A particle in a heptomino

A B C ·
D E F G

A to G are unit squares. Bound the lowest eigenvalue λ of the continuum −∇² in the lettered region, with ψ = 0 on its walls. Where is the coarse lower bound's slack?

Bounds are rounded outwards (lower ones down, upper ones up). Gaps come from the printed bounds.

Enlarging the region lowers λ, so the enclosing 4×2 box gives λ ≥ π²(1/16 + 1/4) ≥ 3.084. Rounding it into a disc of the same area 7 also lowers it (Faber–Krahn), so λ ≥ 2.4048²π/7 ≥ 2.595. Along a wall-to-wall chord of length ℓ, the kinetic energy is at least π²/ℓ² per unit probability. Summed over the axis-parallel chords through a point, 1/ℓ² is 1/16 + 1/4 = 5/16 in D, E and F; 1/9 + 1/4 = 13/36 in A, B and C; 1/16 + 1 = 17/16 in G. So λ ≥ 5π²/16 ≥ 3.084.

The inscribed 3×2 rectangle ABCDEF gives λ ≤ 13π²/36 ≤ 3.565. A better trial state mixes the normalized ground states of two rectangles, each extended by zero: u₁ on ABCDEF (3×2, level 3.565) and u₂ on DEFG (4×1, level 10.49). Where they overlap, (∫uᵢuⱼ, ∫∇uᵢ·∇uⱼ) is (0.534, 1.65) for u₁u₂. These are rounded to the safe side, and ψ = 25u₁ + u₂ has ∫ψ² ≥ 652.7 and ∫|∇ψ|² ≤ 2321.115, so λ ≤ 3.557.

Hersch's method gives each shared edge its own number p, and adds p∫ψ² over that edge to the energy on one side and −p∫ψ² on the other, which changes nothing in total. Each square then separates into intervals with these Robin coefficients at their ends (∞ at walls), and λ is at least the lowest square's level. The table gives each interval's two coefficients and its ground state, with rounded constants and coordinates measured within the square, and adds up the exact levels, each rounded down.

square | x ends: ground state | y ends: ground state | level ≥
A | (∞, −0.64): sin(1.00x) | (0, ∞): cos(πy/2) | 1.005 + 2.467 = 3.472
B | (0.64, 0.43): cos(0.987x − 0.58) | (0.01, ∞): sin(1.58(1−y)) | 0.973 + 2.487 = 3.460
C | (−0.43, ∞): sin(1.24(1−x)) | (−0.25, ∞): sin(1.39(1−y)) | 1.527 + 1.941 = 3.468
D | (∞, −0.64): sin(1.00x) | (∞, 0): sin(πy/2) | 1.005 + 2.467 = 3.472
E | (0.64, 0.47): cos(1.00x − 0.57) | (∞, −0.01): sin(1.56y) | 1.009 + 2.447 = 3.456
F | (−0.47, 2.56): sin(0.718(1−x) + 0.27) | (∞, 0.25): sin(1.72y) | 0.515 + 2.942 = 3.457
G | (−2.56, ∞): sinh(2.53(1−x)) | (∞, ∞): sin(πy) | −6.389 + 9.869 = 3.480

Hence λ ≥ 3.456, set by E. Subdividing tightens this. Each row below uses the optimal p on its grid for the lower bound, and Rayleigh–Ritz with piecewise biquadratic functions for the upper one. Graded parts grow as 1:3:5:… from both ends.

parts per side | numbers p | functions | lower | upper | gap/upper | time
1 | 8 | 17 | 3.462 | 3.529 | 1.9% | 5 ms
2 equal | 44 | 89 | 3.476 | 3.504 | 0.80% | 9 ms
4 equal | 200 | 401 | 3.487 | 3.500 | 0.37% | 20 ms
8 equal | 848 | 1697 | 3.4932 | 3.4988 | 0.16% | 60 ms
8 graded | 848 | 1697 | 3.4956 | 3.4983 | 0.077% | 60 ms
16 graded | 3488 | 6977 | 3.49741 | 3.49816 | 0.021% | 0.3 s

The certificate's 3.456 closes 90% of the gap between the chords' 3.084 and the upper bound 3.49816.

With undivided squares, the best p makes all 7 levels equal, and their Lagrange multipliers act as probabilities. On the best trial state the 7 inequalities have a total slack of 3.49816 − 3.462 ≈ 0.036. The shares, uncertified, are:

square | multiplier | trial probability | slack
E | 28.8% | 29.7% | 0.4%
B | 29.0% | 29.3% | 1.8%
F | 13.5% | 12.2% | 77.5%
C | 11.0% | 10.6% | 10.3%
D, A (each) | 8.6% | 9.0% | <0.1%
G | 0.5% | 0.2% | 10.0%